Zero-point energy of ⁸⁰Se¹⁹F from local energies

The ²Π state of ⁸⁰Se¹⁹F, not rotating and with electron spin ignored, is modelled in cm⁻¹ on the whole line by

H = −3.558 d²/dx² + V, V = 33650y² − 700y³ + 2200y⁴, y = 1 − e⁻ˣ < 1.

Here x = 1.8(r − 1.747) for a bond length r in Å, and the reduced mass 15.349 u gives the kinetic coefficient K = 3.558. V was fitted to CCSD(T)/def2-TZVPP energies from 1.56 to 2.08 Å (rms error 1 cm⁻¹ about its unrounded minimum) and made to keep a single well outside that range; the rounded numbers define H.

Enclose the lowest eigenvalue E₀, and test the spectroscopic formulas for ⁸⁰Se¹⁹F against it. All claims are about this model, not about experiment.

Bounds, including any figure marked "at least", are rounded outwards (lower ones down, upper ones up). Slacks and percentages come from the printed numbers.

Expanding, V = 33650(x² − 1.021x³ + 0.6799x⁴ + …). Perturbation theory then gives levels Y₀₀ + ωₑ(v + ½) − ωₑxₑ(v + ½)², with ωₑ = 2√(3.558·33650) = 692.030924, ωₑxₑ = 3.322982 and Dunham's constant Y₀₀ = 0.096147.

A Morse curve D(y − η)² has levels (2v + 1)√(KD)(1 − η) − K(v + ½)². With D = 33613 and η = 4.5×10⁻⁵, V minus that curve is about −6.807×10⁻⁵ + 3.025y + 37y² − 700y³ + 2200y⁴, which is at least −0.041 (lowest at y = −0.024). So

E₀ ≥ √(3.558·33613)·0.999955 − 3.558/4 − 0.041 ≥ 344.87.

For A = d/dx + W(y), H = K A†A + U with U = V − KW² + K(1 − y)dW/dy, so E₀ ≥ min U. A linear W repeats the Morse comparison. A term wy² in W would cancel the −700y³ at w ≈ −1.01, and keeps U bounded below for |w| < √(2200/3.558) = 24.9. Take

W = −0.5104 + 97.29y − 1.01y²,
U ≈ 345.231 + 0.01292y − 24.18y² − 0.7612y³ + 2196y⁴.

U has minima 345.164 at y = −0.074 and 345.165 at y = 0.074, so E₀ ≥ 345.16. That removes 71% of the Morse bound's slack. It is still 0.12 under the best upper bound below, 345.2800016. In an uncertified grid solution the discarded K⟨A†A⟩ accounts for 0.00010 cm⁻¹, and the rest is the mean of U above the bound.

From above, take φ = exp(−96.88x − 97.4e⁻ˣ). Integrating by parts, 194.8⟨yⁿ⁺¹⟩ = (1.04 − n)⟨yⁿ⟩ + n⟨yⁿ⁻¹⟩, so ⟨y⟩ = 0.005339, ⟨y²⟩ = 0.00513456649, ⟨y³⟩ = 2.9509×10⁻⁵ and ⟨y⁴⟩ = 7.87775×10⁻⁵. The kinetic energy is 3.558·96.88/2, and

E₀ ≤ ⟨H⟩ ≈ 172.349520 + 172.778162 − 0.020657 + 0.173311, at most 345.28034.

The local energy Hφ/φ ≈ 345.587 + 13.86y − 103.9y² − 700y³ + 2200y⁴ has variance σ² = 0.65355. Also V ≥ 33600y² − 1, which puts E₁ above 1028. Temple's inequality, E₀ ≥ ⟨H⟩ − σ²/(E₁ − ⟨H⟩), then lowers ⟨H⟩ by 0.65355/(1028 − 345.28034) ≈ 0.000957, to E₀ ≥ 345.27937.

Now multiply φ by a polynomial F(y). Any positive ψ gives Barta's bound E₀ ≥ min Hψ/ψ, which is the factorization with W = −ψ′/ψ; a linear program chooses F for it. Temple's bound uses the F of lowest energy (Ritz's). Each slack is the distance below 345.2800016, relative to the anharmonic shift |E₀ − ωₑ/2| = 0.735.

degree ≤ | Barta | slack | Temple | slack | Ritz (upper) | time
0 | 339.31 | 812% | 345.27937 | 0.086% | 345.28034 | 200 ms
2 | 344.73 | 75% | 345.27936 | 0.087% | 345.28027 | 400 ms
4 | 345.186 | 13% | 345.2800004 | 0.00016% | 345.2800018 | 500 ms
6 | 345.27907 | 0.13% | 345.2800015 | 1.4×10⁻⁵% | 345.2800016 | 700 ms
8 | 345.279952 | 0.0067% | 345.2800015 | 1.4×10⁻⁵% | 345.2800016 | 1.3 s

Barta's certificate for degree ≤ 4 is F = 1 − 0.0095y + 0.051y² + 0.376y³ + 0.12y⁴. Its local energy dips to 345.1862 at y = −0.070 and 345.1888 at y = 0.066, while φ has an rms width of 0.071 in y. Sturm's theorem shows that neither F nor (H − 345.186)(Fφ)/φ has a root with y ≤ 1.

Barta's bound passes Temple's for φ alone at degree 8. For ⁸⁰Se¹⁹F the best enclosure is 345.2800015 ≤ E₀ ≤ 345.2800016 cm⁻¹. Hence ωₑ/2 = 346.015 is too high by at least 0.73, ωₑ/2 − ωₑxₑ/4 = 345.1847 is too low by at least 0.095 and ωₑ/2 − ωₑxₑ/4 + Y₀₀ = 345.280864 is too high by at least 0.00086.

Gaps and ratios use the printed bounds unless stated. Intermediate decimals and uncertified values are each rounded from full precision, but the tested formulas use the printed constants. The final lower bound is the table's at degree 6, and the worked certificates are lower rungs.